A particle in a convex pentagon

The vertices are A(0, 0), B(5, 0), C(7, 1), D(9, 4) and E(0, 4). Bound the lowest eigenvalue λ of the continuum −∇² with hard walls.

Bounds are rounded outwards (lower ones down, upper ones up), and mean energies are rounded up. Gaps and errors come from the printed bounds.

Each side has a linear function d that vanishes on it, and a point's distance from it is d/|∇d|.

side | function | length | value at (3, 2) | length/distance
AB | d₁ = y | 5 | 2 | 5/2
BC | d₂ = 2y + 5 − x | √5 | 6 | 5/6
CD | d₃ = 2y + 19 − 3x | √13 | 14 | 13/14
DE | d₄ = 4 − y | 9 | 2 | 9/2
EA | d₅ = x | 4 | 3 | 4/3

The area is S = 30, the perimeter P = 23.8416, and the last column adds up to Q = 10.095. As d₁ + d₄ = 4, the inradius is R ≤ 4/(1 + 1) ≤ 2.000. With j = 2.4048255… the first zero of J₀, the classical inequalities for convex regions give:

name | inequality | bound
Hersch | λ ≥ (π/2R)² | 0.6168
Makai | λ ≥ (πP/4S)² | 0.3895
Faber–Krahn | λ ≥ πj²/S | 0.6056
Pólya–Szegő | λ ≤ j²Q/2S | 0.9731
Pólya | λ ≤ (πP/2S)² | 1.559

Next, |∇ψ|² = (∂yψ)² + (∂xψ)². The longest chords in these directions are 4×(0, 1) (between E and A) and 9×(1, 0) (between E and D). On a chord t×v, the squared derivative along v costs at least π²/t², so λ ≥ π²(1/16 + 1/81) ≥ 0.7386.

Barta's bound is the infimum of −∇²φ/φ for a positive φ. With φ = d₁^0.8 d₂^0.1 d₃^0.7 d₄ d₅ that ratio is

0.16/d₁² + 0.45/d₂² + 2.73/d₃² − 0.32/(d₁d₂) − 2.24/(d₁d₃) + 1.6/(d₁d₄) − 0.98/(d₂d₃) + 0.4/(d₂d₄) + 0.2/(d₂d₅) + 2.8/(d₃d₄) + 4.2/(d₃d₅).

Exact Bernstein coefficients on 21 triangles show it to be at least 0.585. At (3.3, 1.8), where d = (1.8, 5.3, 12.7, 2.2, 3.3), it is 0.5864. This bound is below Hersch's.

Crouzeix–Raviart elements prove λ₂ ≥ 1.36, so Temple's bound is mean − variance/(1.36 − mean). The trial states are d₁d₂d₃d₄d₅ times a polynomial. The mean energy and variance below belong to the polynomial that is best for Temple, and Rayleigh's upper bound has its own.

degree | terms | mean | variance | Temple | Rayleigh | gap/Rayleigh | time
0 | 1 | 1.133 | 1.34 | no bound | 1.133 | – | 4 ms
1 | 3 | 0.9105 | 0.2184 | 0.4246 | 0.8891 | 52% | 5 ms
2 | 6 | 0.8828 | 0.1656 | 0.5357 | 0.8488 | 37% | 6 ms
4 | 15 | 0.9667 | 0.1009 | 0.7101 | 0.8253 | 14% | 10 ms
6 | 28 | 0.9812 | 0.0845 | 0.7581 | 0.8194 | 7.5% | 20 ms
8 | 45 | 0.9827 | 0.07863 | 0.7742 | 0.8176 | 5.3% | 30 ms

Lehmann–Goerisch with 486 quintic finite-element functions gives 0.8163424 ≤ λ ≤ 0.8163430. Measured from the latter, Temple's error at degree 8 is about 34 times Rayleigh's. At B, with 153.4°, ψ grows as r^1.17, but these polynomials as r².